Ground-state phase diagram of the hard-core lattice gas on the maple-leaf lattice

The infinite maple-leaf lattice consists of the integer points (x, y) with x + 3y not divisible by 7, with metric R² = x² + xy + y². Each site has an occupation n = 0 or 1, and H = Σ V nᵢnⱼ − Σ μ nᵢ, counting each pair once, with couplings labelled by symmetry class. No two particles may form a pair of class 1, 1′ or 1″.

class | R² | example | pairs per site
1 | 1 | (1,0) to (2,0) | 1
1′ | 1 | (1,0) to (0,1) | 1
1″ | 1 | (0,1) to (1,1) | 1/2
2 | 3 | (−1,0) to (0,1) | 1
2′ | 3 | (2,0) to (0,1) | 1

Bound the ground-state energy per site, E₀, for all real V₂, V₂′ and μ.

With spatial averages θ = ⟨n⟩ and P = ⟨nᵢnⱼ⟩, the energy per site is E = −μθ + V₂P₂ + V₂′P₂′. An inequality that holds in every state of a small cluster can be averaged over all the cluster's symmetry images. That makes it a linear constraint on these moments in any configuration, periodic or not. Below, a, b, c, … are the values on a cluster's sites, in order, and brackets give the classes of their pairs.

On the pair a (−1,0), b (0,1) [in class 2], L₁ = ⟨b(1−a)⟩ = θ − P₂ ≥ 0.
On (2,0), (0,1) [in class 2′], L₂ = ⟨a(1−b)⟩ = θ − P₂′ ≥ 0.
On the rhombus a (1,0), b (2,0), c (0,1), d (1,1) [ab, ac, ad, bd, cd excluded; bc in class 2′], the integer N = a+b+c+d has ⟨N⟩ = 4θ and ⟨N²⟩ = 4θ + 2P₂′, so (N−1)(N−2) ≥ 0 gives L₃ = 1 − 4θ + P₂′ ≥ 0.
On a (1,0), b (0,1), c (1,1), d (2,1), e (0,2) [ab, ac, bc, be, cd, ce excluded; de in 2; ad in 2′], L₄ = ⟨(1−b)(1−c)(1−d)(1−e) + d(1−a)(1−b)⟩ = 1 − 3θ + P₂ − P₂′ ≥ 0.
On a (1,0), b (2,0), c (0,1), d (1,1), e (2,1), f (0,2) [ab, ac, ad, bd, be, cd, cf, de, df excluded; ef in 2; ae, bc in 2′], L₅ = ⟨e(1−c)(1−f) + (1−a)(1−b)(1−c)(1−d)(1−e)⟩ = 1 − 4θ − P₂ + 2P₂′ ≥ 0.
On (0,1), (2,1), (0,2) [ac excluded; bc in 2; ab in a further class 3′, with R² = 4], (a−b+c)(a−b+c−1) ≥ 0 gives θ − P₂ − P₃′ ≥ 0. On a (2,−1), b (1,0), c (2,0), d (0,1), e (1,1), f (2,1) [ab, ac, bc, bd, be, ce, cf, de, ef excluded; ae, bf, cd in 2′; ad, af, df in 3′], N = a+b+c+d+e+f has ⟨N⟩ = 6θ and ⟨N²⟩ = 6θ + 6P₂′ + 6P₃′, so (N−1)(N−2) ≥ 0 gives 1 − 6θ + 3P₂′ + 3P₃′ ≥ 0. Adding these two with weights 3 and 1 cancels P₃′ and leaves L₆ = 1 − 3θ − 3P₂ + 3P₂′ ≥ 0.

These, with the obvious P₂ ≥ 0 and P₂′ ≥ 0, enclose a polytope with 7 vertices. As E is linear, its least value at a vertex bounds E₀ from below.

vertex | k with Lₖ = 0 | θ | P₂ | P₂′ | E
I | 1, 2 | 0 | 0 | 0 | 0
II | 1, 2, 3, 4, 5, 6 | 1/3 | 1/3 | 1/3 | (V₂ + V₂′ − μ)/3
III | 5, 6 | 2/9 | 1/9 | 0 | (V₂ − 2μ)/9
IV | 1, 6 | 1/6 | 1/6 | 0 | (V₂ − μ)/6
V | 2, 4 | 1/4 | 0 | 1/4 | (V₂′ − μ)/4
VI | 3, 5 | 1/4 | 0 | 0 | −μ/4
VII | 3, 4 | 2/7 | 0 | 1/7 | (V₂′ − 2μ)/7

Periodic structures realize these:
I: the empty lattice.
II: particles only where x − y ≡ 0 mod 3 (18-site cell).
III: particles only where 2x − y ≡ 1, 6, 10, 18 mod 21 (18-site cell).
IV: particles only where x − 4y ≡ 3, 6, 12 mod 21 (18-site cell).
V: particles only at (0,−1), (2,0), (0,1), (3,1), (5,1), (0,4), with periods (6,−2), (2,4) (24-site cell).
VI: particles only at (0,−1), (2,−1), (0,1), (2,1), (0,3), (0,5), with periods (6,−2), (2,4) (24-site cell).
VII: particles only at (2,−2), (4,−2), (−2,−1), (0,−1), (2,0), (−2,1), (0,1), (3,1), (−1,3), (2,3), (4,3), (0,4), with periods (7,0), (0,7) (42-site cell).

As all 7 are realized, the bound is always exact. A realized vertex is a ground state wherever no adjacent vertex (in brackets) is lower:
I: V₂ + V₂′ ≥ μ (II), V₂ ≥ μ (IV), V₂′ ≥ μ (V), μ ≤ 0 (VI).
II: μ ≥ V₂ + V₂′ (I), μ ≥ 2V₂ + 3V₂′ (III), μ ≥ V₂ + 2V₂′ (IV), μ ≥ 4V₂ + V₂′ (V), μ ≥ 4V₂ + 4V₂′ (VI), μ ≥ 7V₂ + 4V₂′ (VII).
III: 2V₂ + 3V₂′ ≥ μ (II), V₂ + μ ≥ 0 (IV), 4V₂ + μ ≤ 0 (VI).
IV: μ ≥ V₂ (I), V₂ + 2V₂′ ≥ μ (II), V₂ + μ ≤ 0 (III).
V: μ ≥ V₂′ (I), 4V₂ + V₂′ ≥ μ (II), 3V₂′ + μ ≤ 0 (VII).
VI: μ ≥ 0 (I), 4V₂ + 4V₂′ ≥ μ (II), 4V₂ + μ ≥ 0 (III), 4V₂′ ≥ μ (VII).
VII: 7V₂ + 4V₂′ ≥ μ (II), 3V₂′ + μ ≥ 0 (V), μ ≥ 4V₂′ (VI).

The last table starts from the box in which each moment has its own range, and admits the Lₖ by cluster size. It counts the region's vertices and those that a structure realizes. The searches whose results were kept took 0.2 s, with candidate clusters and inequalities already listed.

inequalities | vertices | realized | relative volume
none | 8 | 1 | 153
up to 2 sites | 5 | 1 | 51.0
up to 4 sites | 5 | 3 | 1.24
up to 5 sites | 6 | 5 | 1.14
up to 6 sites | 7 | 7 | 1.00